Lower bounds from smaller clusters, for a negative biexciton with hole mass 20 and electron mass 1 in a plane

Five point charges move in a continuous plane, with H = Σ pᵢ²/2mᵢ + Σᵢ<ⱼ qᵢqⱼ/rᵢⱼ and ħ = 1. Particles 1 to 5 have charges +1, +1, −1, −1, −1 and masses 20, 20, 1, 1, 1. E is the bottom of the spectrum, at zero total momentum. No exclusion principle is imposed, as if identical particles were bosons or all had different internal states. Labels such as 13 name groups of particles. Bound E by splitting H.

Bounds are rounded outwards (lower ones down, upper ones up). Gaps, and percentages of them, come from the printed numbers.

If H is split into pieces, E is at least the sum of their ground energies. An attraction −g/r with kinetic energy νk²/2, where the momentum k is conjugate to the separation, has the ground energy −2g²/ν. An isolated pair has ν = 1/mᵢ + 1/mⱼ:
attracting pairs | g | ν | energy alone
13, 14, 15, 23, 24, 25 | 1 | 1.05 | −40/21

Drop the repulsions (12, 34, 35, 45) and divide each particle's kinetic energy equally among its attractions. Rounded down, the pairs get ν₁₃ = ν₁₄ = ν₁₅ = ν₂₃ = ν₂₄ = ν₂₅ = 0.5166, so E ≥ −2[6 × 1/0.5166] ≥ −23.229. Tuning the shares was found to gain under 1%.

At zero total momentum p₁ can be eliminated, and any combination Σcₙpₙ with cⱼ − cᵢ = 1 (and c₁ = 0) is conjugate to the separation of i and j. A semidefinite program picks
k₁₃ = 0.165p₂ + p₃ + 0.094p₄ + 0.094p₅, ν₁₃ = 0.608
k₁₄ = 0.165p₂ + 0.094p₃ + p₄ + 0.094p₅, ν₁₄ = 0.608
k₁₅ = 0.165p₂ + 0.094p₃ + 0.094p₄ + p₅, ν₁₅ = 0.608
k₂₃ = −0.165p₂ + 0.835p₃ − 0.072p₄ − 0.072p₅, ν₂₃ = 0.608
k₂₄ = −0.165p₂ − 0.072p₃ + 0.835p₄ − 0.072p₅, ν₂₄ = 0.608
k₂₅ = −0.165p₂ − 0.072p₃ − 0.072p₄ + 0.835p₅, ν₂₅ = 0.608
To three decimals, Σνk² is 0.099p₂² + 1.049p₃² + 1.049p₄² + 1.049p₅² + 0.1p₂·p₃ + 0.1p₂·p₄ + 0.1p₂·p₅ + 0.099p₃·p₄ + 0.099p₃·p₅ + 0.099p₄·p₅, and twice the kinetic energy is 0.1p₂² + 1.05p₃² + 1.05p₄² + 1.05p₅² + 0.1p₂·p₃ + 0.1p₂·p₄ + 0.1p₂·p₅ + 0.1p₃·p₄ + 0.1p₃·p₅ + 0.1p₄·p₅. Unrounded, the latter minus the former is positive semidefinite. So E ≥ −2[6 × 1/0.608] ≥ −19.737.

A triple can also keep part of a repulsion. Each takes a positive part of the kinetic form, which fixes its three ν (rounded here, with their shares of the isolated values; the rest of each is spent in triples that lack that pair). Its energy is at least inf (hφ)/φ for its Hamiltonian h and any φ > 0 (Barta). Here log φ is a polynomial of 255 terms in compactified distances, and Bernstein expansions verify the infimum. With optimized shares:
134 (and likewise 135, 145, 234, 235, 245): potential −0.39/r₁₃ − 0.39/r₁₄ + 0.5/r₃₄, with ν₁₃ = 0.2566 (24%), ν₁₄ = 0.2566 (24%), ν₃₄ = 0.2564 (13%). Its pair 13 alone would have −1.186, and the triple is above −1.1903.
123 (and likewise 124, 125): potential −0.22/r₁₃ − 0.22/r₂₃ + (1/3)/r₁₂, with ν₁₃ = 0.1978 (19%), ν₂₃ = 0.1978 (19%), ν₁₂ < 0.0001. Its pair 13 alone would have −0.4894, and the triple is above −0.5010.
So E ≥ −6 × 1.1903 − 3 × 0.5010 ≥ −8.645.

From above, 300 correlated Gaussians give E ≤ −5.117, in ball arithmetic. Relative to that energy:
pieces | E ≥ | gap | seconds
pairs, equal shares | −23.229 | 354% | –
pairs, mixed momenta | −19.737 | 286% | 0.02
triples | −8.645 | 69% | 38
Thus −8.645 ≤ E ≤ −5.117, from the row for triples. Triples close 76% of the gap that pairs leave.

The rest is uncertified. The triples' own trial energies add up to −8.594, so up to about 1.4% of their gap comes from bounding them, and the rest from the splitting. With the repulsions dropped, the best triples would give about −18.4. In the Gaussian state the repulsion is 2.17 (12) and 4.71 (34, 35, 45), or 47% of the pairs' gap of 14.620. Each triple's mean in that state exceeds its bound. The last column is the loss, relative to |E|, of the best splitting without that triple and its copies.
triple | mean | excess, over all copies | loss without it
134 (×6) | −0.7409 | 2.6964 | 73%
123 (×3) | −0.2242 | 0.8304 | 43%

The relaxations' optimal ⟨1/r⟩, beside the Gaussian state's:
pairs | coupling | pairs' optimum | triples' optimum | Gaussians
12 | +1 | dropped | 1.1 | 2.17
13, 14, 15, 23, 24, 25 | −1 | 6.58 | 3.0 | 2.85
34, 35, 45 | +1 | dropped | under 0.01 | 1.57